Temple's bound with a proved gap for a 15-site piece of the square lattice in the Hubbard model

The sites, with one orbital each, lie on a square grid:

 1   2   3   4
 5       6   7   8
 9  10  11  12  13
        14  15

The 19 nearest-neighbour bonds are 1–2–3–4, 6–7–8, 9–10–11–12–13, 14–15, 1–5, 3–6, 4–7, 5–9, 6–11, 7–12, 8–13, 11–14 and 12–15. The Hamiltonian is H = −t Σ hᵢⱼ + U Σ nᵢ↑nᵢ↓, where hᵢⱼ = Σσ (c†ᵢσ cⱼσ + h.c.) hops along a bond. Here t = 1 and U = 6, so energies are in units of t.

With three electrons and total spin 1/2, this finite lattice model has 1,120 multiplets, with energies E₀ ≤ E₁ ≤ …. We bound E₀ from both sides, using only products of the Hamiltonian with vectors.

Bounds are rounded outwards: lower ones (including Temple's ρ) down, and upper ones (the mean energies) up. Differences and percentages come from the printed numbers.

Temple's inequality says that a state with mean energy m and variance σ² gives E₀ ≥ m − σ²/(ρ − m), provided that m < ρ ≤ E₁. It follows from ⟨(H − E₀)(H − ρ)⟩ ≥ 0. A Ritz value for E₁ is an upper bound, so it can't serve as ρ. But the repulsion is positive, so no level Eⱼ falls as U grows, and at U = 0 all are known. The one-electron levels are ±2.9244, ±1.9216, ±1.8175, ±1.3855, ±1.1195, ±0.4753, ±0.2300 and 0. Listing their occupations from the lowest up, the free doublets begin:

level | occupations | energy
E₀ | 21 | −7.7704
E₁ | 201 | −7.6663
E₂ | 2001 | −7.2343
E₃ | 20001 | −6.9683
E₄ | 12 | −6.7676
E₅–E₆ | 111 | −6.6635

The free E₁ gives ρ = −7.667, but at U = 6 the best trial state has m = −7.291903, which is above it. So start from E₂ ≥ −7.235 and raise U in steps, with the start and the steps planned from the numerical low spectrum up to the final U. Eⱼ ≥ x means that at most j levels lie below x, so finding i of them in a window under x leaves at most j − i below the window, there and at all larger U. Residuals verify each value to 10⁻⁴ (<0.01 s in all, without the planning).

U | known | eigenvalues found below that | conclusion
4.1 | E₂ ≥ −7.235 | −7.2412 | E₁ ≥ −7.242

So ρ = −7.242 is valid at U = 6. The trial states are Lanczos vectors grown from the free ground doublet, which has Σ⟨nᵢ↑nᵢ↓⟩ = 0.00023 + 0.00171 + 0.01567 + 0.00732 + 0.00007 + 0.02229 + 0.03459 + 0.00246 + 0.00005 + 0.00077 + 0.03207 + 0.04984 + 0.00379 + 0.00481 + 0.00603 = 0.18170, and so m ≈ −7.7704 + 6×0.18170. The tridiagonal matrix begins with −6.68, 3.75, −0.26, 0.24, 1.32 on its diagonal and 2.31, 2.83, 3.34, 4.04 beside it. Lehmann's bound is Temple's for the vector of the same Krylov space that makes it highest. Widths are shares of the 0.612 that m gains in all.

Lanczos steps | m ≥ E₀ | σ² | ρ − m | Temple | width | Lehmann | width
0 | −6.680 | 5.35 | −0.562 | no bound | – | no bound | –
1 | −7.170 | 0.344 | −0.072 | no bound | – | no bound | –
2 | −7.225 | 0.0956 | −0.017 | no bound | – | no bound | –
3 | −7.241 | 0.0470 | −0.001 | no bound | – | no bound | –
4 | −7.2498 | 0.0265 | 0.0078 | −10.7 | 564% | −9.50 | 368%
6 | −7.25958 | 0.01986 | 0.01758 | −8.39 | 185% | −7.68 | 69%
8 | −7.26866 | 0.0240 | 0.02666 | −8.17 | 147% | −7.46 | 31%
10 | −7.2799 | 0.0256 | 0.0379 | −7.96 | 111% | −7.39 | 18%
12 | −7.28789 | 0.0111 | 0.04589 | −7.53 | 40% | −7.340 | 8.5%
15 | −7.2915 | 0.00147 | 0.0495 | −7.322 | 5.0% | −7.304 | 2.0%
20 | −7.29189 | 0.000027 | 0.04989 | −7.29244 | 0.090% | −7.29217 | 0.046%
25 | −7.291903 | 0.00000118 | 0.049903 | −7.291927 | 0.0039% | −7.291916 | 0.0021%

Taking E₀ ≈ −7.291903, after 12 steps the upper bound is off by 0.00401 and Temple's by 0.24. The inequality allows the admixed states to sit at ρ, 0.0499 above E₀, while their typical excitation energy σ²/(m − E₀) is 0.0111/0.00401 ≈ 2.8. The numerical E₁ ≈ −7.149 in place of ρ would narrow Temple's last bracket by a factor of 2.86. Temple's last bound is −7.291927, and Lehmann's best gives −7.291916 ≤ E₀ ≤ −7.291903. This doublet is nondegenerate, with the next at least 0.049903 higher.